Heat-bath dynamics of a lattice gas with excluded distances

Each site of an infinite chain is empty (0) or holds a particle (1). There may be no pair of particles at distance 2. A configuration's weight has a factor 4 for each particle and 2 for each pair of particles at distance 1. At rate 1 each site is redrawn given all the others. Bound the generator's gap Δ in equilibrium.

All bounds are rounded outwards (lower ones down, upper ones up). The percentage width comes from the printed bounds, as does the factor after “at least”, which is rounded down.

Minus the generator is H = Σhᵢ, with projectors hᵢ = 1 − (conditional average over site i). In each context, with a dot for that site, the odds of 0:1 are
1:4 in 00·00
1:8 in 00·10 01·00
Elsewhere its value is forced.
The moves connect all fillings of 3 or more sites, so only constants are invariant.

Path coupling gives Δ ≥ κ if a one-site difference between two copies always heals faster, by κ, than it spreads. It spreads to a neighbour at the difference of that neighbour's two flip rates. The worst contexts, one for each net rate:
context | healing rate | spreading rates at offsets −2,−1,1,2 | net
1000·0001 | 1 | 0, 4/45, 4/45, 0 | 37/45
0000·0011 | 1 | 4/5, 4/45, 0, 0 | 1/9
0000·0001 | 1 | 4/5, 4/45, 4/45, 0 | 1/45
0000·0000 | 1 | 4/5, 4/45, 4/45, 4/5 | −7/9
0001·0010 | 1 | 8/9, 4/45, 0, 8/9 | −13/15
So it fails.

H² is H plus anticommutators, and only nearby ones can be negative. They obey {hᵢ,hⱼ} ≥ −c(hᵢ + hⱼ), with c the largest canonical correlation below 1 between the two sites, given the rest. The leading cases at each distance, one for each nonzero value:
context | joint weights | c²
00··00 | [[1,4], [4,32]] | 16²/(5·36·5·36) = 16/2025
00·0·00 | [[1,4], [4,0]] | 16²/(5·4·5·4) = 16/25
00·0·10 | [[1,8], [4,0]] | 32²/(9·4·5·8) = 32/45
00·1·00 | [[1,8], [8,0]] | 64²/(9·8·9·8) = 64/81
So c ≤ 4/45 and 8/9 at distances 1 and 2: H² ≥ (1 − 2Σc)H has coefficient −43/45 and fails.

The transfer matrix on 00, 01, 10, 11 is [[1,4,0,0], [0,0,1,8], [1,0,0,0], [0,0,1,0]]. From (x + 2)(x³ − 3x² + 6x − 16) = 0 its top eigenvalue is 2.859, with left vector (1, 1.399, 1.859, 3.915) and right (1, 0.4647, 0.3498, 0.1224). Unrounded, these give P(000) = 0.126, P(001) = 0.234, P(010) = 0.062, P(011) = 0.172, P(100) = 0.234, P(110) = 0.172.

Upper bounds. A test function Σₓe^(ikx)uₓ gives Δ ≤ f/S, its Dirichlet form over its variance, per site. Below, [w] is 1 where the string w occurs and 0 elsewhere. For u = [0] at k = π/2, f sums probability × rate × |change|² over one direction of each move that contributes: (1→0)1 0.17235 × 1/9 × 1; 0(1→0)0 0.061590 × 1/5 × 1; 1(1→0) 0.17235 × 1/9 × 1. S is the Fourier sum of the covariances at all distances, and both come from unrounded values. The best few distinct bounds from each length of string, with k the best multiple of π/2 or π/3 for each u:
u | mean | covariance at distance 0, 1, … | k | S | f | Δ ≤
[0] | 0.594 | 0.241, 0.00728, −0.165 | π/2 | 1.258 | 0.05062 | 0.0403
[00] | 0.360 | 0.230, −0.00360, −0.0854 | π/2 | 0.876 | 0.0629 | 0.0719
[01] | 0.234 | 0.179, −0.0547, −0.0547 | π/2 | 0.666 | 0.0506 | 0.0760
[001] | 0.234 | 0.179, −0.0547, −0.0547 | π/2 | 0.666 | 0.0506 | 0.0760
[011] | 0.172 | 0.143, −0.0297, −0.0297 | π/2 | 0.456 | 0.0383 | 0.0840
[0011] | 0.172 | 0.143, −0.0297, −0.0297, −0.0297 | π/2 | 0.456 | 0.0383 | 0.0840
Optimizing u on 3, 4, 5, 7, 9 sites (2, 3, 6, 15, 40 parameters, 0.1 s) gives Δ ≤ 0.0400, 0.0400, 0.0262, 0.0261, 0.0261 at k = π/2.

Lower bounds. Let εₘ be the least nonzero level of m consecutive terms with the worst fixed boundary. Terms more than 2 apart commute, so their products are ≥ 0, and ‖h‖ ≤ 1. Squaring the block and adding its translates, as Knabe did, then gives Δ ≥ (mεₘ − 2²)/(m − 2), which no length below makes positive. A semidefinite program also finds a γ for which H² − γH splits into positive m-term pieces and positive distant products, so Δ ≥ γ.
m | largest matrix | εₘ ≥ | that boundary | unknowns in the program | γ | seconds
3 | 6 | 1/9 | 01…10 | 12 | fails (≈ −0.76) | 0.03
4 | 9 | 0.1136 | 00…00 | 43 | fails (≈ −0.75) | 0.04
5 | 15 | 0.0850 | 00…10 | 130 | fails (≈ −0.093) | 0.07
6 | 25 | 0.0799 | 00…00 | 371 | fails (≈ −0.090) | 0.1
7 | 40 | 0.0684 | 01…10 | 1020 | 0.0212 | 0.7
8 | 64 | 0.0663 | 00…00 | 2754 | 0.0239 | 6
9 | 104 | 0.0571 | 00…00 | 7344 | 0.0243 | 71

So 0.0243 ≤ Δ ≤ 0.0261, a width of 6.9% of the upper bound. The level ε₉ exceeds Δ by a factor of at least 2.1.